The C5–C6 spin correlation in [CH₂CHCHCHCHCHCHNH₂]⁺ from density matrices under an energy cap

C₇H₁₀N⁺ is the planar all-trans zigzag CH₂–CH–CH–CH–CH–CH–CH–NH₂, numbered 1 to 8 in that order. Its chain bonds lie in the yz plane at ±30° to +y, with the even atoms towards +z, and all its angles are 120°. It has C1–C2 = 1.36, C2–C3 = 1.44, C3–C4 = 1.38, C4–C5 = 1.42, C5–C6 = 1.39, C6–C7 = 1.41, C7–N8 = 1.32, C–H = 1.09 and N–H = 1.01 Å. Ĥ is the Coulomb Hamiltonian of 8 π electrons (50 more are frozen) in 8 orbitals: π₁² π₂² π₃² π₄² of Hartree–Fock (RHF) in cc-pVDZ, and the 4 virtual π combinations closest to the STO-3G space. Its rounded integrals define a finite-basis problem, not the continuum one. Energies are in mEh, with totals counted from E(RHF) = −325.119 Eh. The Fock levels are π₁ −704 (56% on N8), π₂ −614 (28% on C4), π₃ −541 (28% on C2), π₄ −441 (27% on C4), π₅ −61 (30% on C5), π₆ 79 (25% on C7), π₇ 187 (23% on C6) and π₈ 261 (25% on C3). Percentages are uncertified weights of orbitals on atoms and, below, of vectors in excitations i → a of the RHF determinant (only the largest are listed).

ψ is the lowest of 1764 ¹A′ states (in Cs), and A is the C5–C6 spin correlation, the scalar product of the π spins on the two atoms. Operators are projected on these states. Atomic orbitals are the valence STO-3G functions, projected on the active orbitals and Löwdin-orthogonalized. Enclose ⟨A⟩ in ψ by semidefinite programs over the 1108 elements of the one- and two-electron density matrices, given the electron number N, the spin S and an upper bound U on the energy. Bounds are rounded outwards. Widths are taken from the printed bounds; other table entries, intermediate steps and diagnostics use unrounded values.

On the ¹A′ states, verified factorizations give A₋ = −0.75 ≤ A ≤ A₊ = 0.25. Every state has ⟨O†O⟩ ≥ 0 for O ~ aa (D), a†a† (Q) and a†a (G), and ⟨O†O + OO†⟩ ≥ 0 for aaa (T1). For O ~ a†a that keep its spin and spatial symmetry, the eigenstate ψ also obeys 28 Brillouin equations ⟨[Ĥ, O]⟩ = 0 (B) and, being the lowest, stability, ⟨[O†, [Ĥ, O]]⟩ ≥ 0 (St). So ⟨A⟩ lies between the extremes of A over all density matrices that pass these tests and have ⟨Ĥ⟩ ≤ U; no gap is needed. With U = −74.50, from full CI, verified dual solutions give these intervals, whose widths are in units of 0.0874, the distance from RHF's −0.1832 to the uncertified true −0.2706:
conditions | largest block | seconds | energy ≥ | ⟨A⟩ | width
D and occupations ≤ 2 | 36 | 0.90 | −2685 | [−3.76, 2.26] | 69
DQ | 36 | 1.1 | −1154 | [−1.88, 1.13] | 34
DQG | 64 | 3.5 | −88 | [−0.41, −0.13] | 3.2
DQG + B | 64 | 3.3 | −88 | [−0.38, −0.15] | 2.6
DQG + T1 | 168 | 7.8 | −77.2 | [−0.34, −0.21] | 1.5
DQG + T1 + B | 168 | 8.2 | −77.2 | [−0.320, −0.222] | 1.1

B removes 18% of the DQG width. It cannot raise the energy bound, since the relaxed set is closed under orbital rotations. T1 takes the distance from that bound to U from 13.5 to 2.7, for which a square-root law predicts a width of 0.28×√(2.7/13.5) ≈ 0.13; it is 0.13. Keeping occupations between 0 and 2, DQG + B gives [−0.44, −0.09] without D, [−0.43, −0.10] without Q and [−1.88, 1.13] without G.

On states of this N and S, with the squares O†O sorted by O's spin, the DQG certificates read, with rounded multipliers, A + 0.41 ⪰ 0.00491(U − Ĥ) + squares, whose mean in ψ includes 39% from singlet G, 30% from triplet G and 14% from singlet D; and −0.13 − A ⪰ 0.00530(U − Ĥ) + squares, whose mean in ψ includes 45% from singlet G, 22% from triplet G and 13% from singlet D. DQG's extreme one-electron density matrices (uncertified) differ most in:
element | at the minimum | in ψ | at the maximum
π₄–π₅ | 0.178 | 0.104 | −0.077
π₃–π₆ | 0.094 | 0.028 | −0.074
π₂–π₆ | 0.080 | 0.018 | −0.047
π₃–π₅ | 0.127 | 0.042 | 0.001
The minimum has |⟨[Ĥ, O]⟩| = 55 for the rotation of π₄ into π₅, and a violated doublet T1 condition, led by a(π₃) a(π₄) a(π₅). The maximum has |⟨[Ĥ, O]⟩| = 53 for the rotation of π₄ into π₅, and a violated doublet T1 condition, led by a(π₃) a(π₃) a(π₆).

Looser caps give these intervals, beside the extremes over genuine states under the same cap:
cap U | all ¹A′ states (uncertified) | DQG | DQG + B | DQG + B + St
none | – | [A₋, A₊] | [A₋, A₊] | [A₋, A₊]
0 (RHF) | [−0.58, 0.02] | [−0.60, 0.07] | [−0.55, 0.05] | [−0.55, 0.05]
−68.8 (CISD) | [−0.36, −0.18] | [−0.44, −0.10] | [−0.40, −0.13] | [−0.40, −0.13]
−74.50 (full CI) | [−0.2746, −0.2666] | [−0.41, −0.13] | [−0.38, −0.15] | [−0.38, −0.15]

The RHF value, −0.1832, is first excluded by DQG + T1, and DQG + T1 + B proves that correlation in this space lowers ⟨A⟩ by 0.038 to 0.137. ⟨A⟩ is negative, as DQG is the first to prove.